Testing nine moments of four fermion modes

The c are fermion operators, and n = c†c. Does any state have these means?
  (a) ⟨n₁⟩ = 0.4, ⟨n₃⟩ = 0.4, ⟨n₄⟩ = 0.5, ⟨n₂n₃⟩ = 0.2, ⟨n₂n₄⟩ = 0.1, ⟨c†₃c₄⟩ = 0.2, ⟨n₁c†₂c₃⟩ = −0.2, ⟨n₁c†₂c₄⟩ = −0.4, ⟨n₂c†₃c₄⟩ = 0.2
  (b) ⟨n₁⟩ = 0.38, ⟨n₃⟩ = 0.58, ⟨n₄⟩ = 0.42, ⟨n₂n₃⟩ = 0.38, ⟨n₂n₄⟩ = 0.32, ⟨c†₃c₄⟩ = 0.28, ⟨n₁c†₂c₃⟩ = −0.16, ⟨n₁c†₂c₄⟩ = 0.06, ⟨n₂c†₃c₄⟩ = 0.16
  (c) ⟨n₁⟩ = 0.7, ⟨n₃⟩ = 0.15, ⟨n₄⟩ = 0.5, ⟨n₂n₃⟩ = 0.05, ⟨n₂n₄⟩ = 0.1, ⟨c†₃c₄⟩ = 0.25, ⟨n₁c†₂c₃⟩ = 0.1, ⟨n₁c†₂c₄⟩ = −0.3, ⟨n₂c†₃c₄⟩ = 0.1
  (d) ⟨n₁⟩ = 0.05, ⟨n₃⟩ = 0.1, ⟨n₄⟩ = 0.9, ⟨n₂n₃⟩ = 0, ⟨n₂n₄⟩ = 0.8, ⟨c†₃c₄⟩ = −0.05, ⟨n₁c†₂c₃⟩ = −0.05, ⟨n₁c†₂c₄⟩ = −0.05, ⟨n₂c†₃c₄⟩ = 0

(a) For A = x₁·n₁ + x₂·c†₂c₃ + x₃·c†₂c₄ with real x, every state has ⟨A†A⟩ = xᵀMx ≥ 0 (the G condition). Here Mᵢⱼ is the real part of ⟨Oᵢ†Oⱼ⟩, for the operators O in A. The given means are real, so the adjoint of each operator has the same mean:
  M₁₁ = ⟨n₁⟩; M₁₂ = ⟨n₁c†₂c₃⟩; M₁₃ = ⟨n₁c†₂c₄⟩
  M₂₂ = ⟨n₃⟩ − ⟨n₂n₃⟩; M₂₃ = ⟨c†₃c₄⟩ − ⟨n₂c†₃c₄⟩
  M₃₃ = ⟨n₄⟩ − ⟨n₂n₄⟩
With the given numbers, M = [[0.4, −0.2, −0.4], [−0.2, 0.2, 0], [−0.4, 0, 0.4]]. No principal 2 × 2 minor is negative. Completing squares,
  5xᵀMx = (−x₁ + x₂)² + (x₁ − 2x₃)² − 2x₃².

The squared forms are independent, so a negative coefficient makes xᵀMx negative for some x, and no state has these means. For example, A = n₁ + c†₂c₃ + c†₂c₄ demands ⟨n₁⟩ + ⟨n₃⟩ + ⟨n₄⟩ + 2⟨c†₃c₄⟩ − ⟨n₂n₃⟩ − ⟨n₂n₄⟩ + 2⟨n₁c†₂c₃⟩ + 2⟨n₁c†₂c₄⟩ − 2⟨n₂c†₃c₄⟩ ≥ 0, but 0.4 + 0.4 + 0.5 + 2·0.2 − 0.2 − 0.1 + 2·(−0.2) + 2·(−0.4) − 2·0.2 = −0.2.

(b) With the given numbers, M = [[0.38, −0.16, 0.06], [−0.16, 0.2, 0.12], [0.06, 0.12, 0.1]]. Completing squares,
  50xᵀMx = (2/5)(−4x₁ + 5x₂ + 3x₃)² + (1/35)(39x₁ + 7x₃)² − (216/7)x₁².

No state has these means: A = n₁ + c†₂c₃ − 2c†₂c₄ demands ⟨n₁⟩ + ⟨n₃⟩ + 4⟨n₄⟩ − 4⟨c†₃c₄⟩ − ⟨n₂n₃⟩ − 4⟨n₂n₄⟩ + 2⟨n₁c†₂c₃⟩ − 4⟨n₁c†₂c₄⟩ + 4⟨n₂c†₃c₄⟩ ≥ 0, but 0.38 + 0.58 + 4·0.42 − 4·0.28 − 0.38 − 4·0.32 + 2·(−0.16) − 4·0.06 + 4·0.16 = −0.06.

(c) With the given numbers, M = [[0.7, 0.1, −0.3], [0.1, 0.1, 0.15], [−0.3, 0.15, 0.4]]. Completing squares,
  20xᵀMx = (1/2)(2x₁ + 2x₂ + 3x₃)² + (3/4)(4x₁ − 3x₃)² − (13/4)x₃².

No state has these means: A = n₁ − 2c†₂c₃ + c†₂c₄ demands ⟨n₁⟩ + 4⟨n₃⟩ + ⟨n₄⟩ − 4⟨c†₃c₄⟩ − 4⟨n₂n₃⟩ − ⟨n₂n₄⟩ − 4⟨n₁c†₂c₃⟩ + 2⟨n₁c†₂c₄⟩ + 4⟨n₂c†₃c₄⟩ ≥ 0, but 0.7 + 4·0.15 + 0.5 − 4·0.25 − 4·0.05 − 0.1 − 4·0.1 + 2·(−0.3) + 4·0.1 = −0.1.

(d) With the given numbers, M = [[0.05, −0.05, −0.05], [−0.05, 0.1, −0.05], [−0.05, −0.05, 0.1]]. Completing squares,
  20xᵀMx = (x₁ − x₂ − x₃)² + (x₂ − 2x₃)² − 3x₃².

No state has these means: A = n₁ + c†₂c₃ + c†₂c₄ demands ⟨n₁⟩ + ⟨n₃⟩ + ⟨n₄⟩ + 2⟨c†₃c₄⟩ − ⟨n₂n₃⟩ − ⟨n₂n₄⟩ + 2⟨n₁c†₂c₃⟩ + 2⟨n₁c†₂c₄⟩ − 2⟨n₂c†₃c₄⟩ ≥ 0, but 0.05 + 0.1 + 0.9 + 2·(−0.05) − 0.8 + 2·(−0.05) + 2·(−0.05) = −0.05.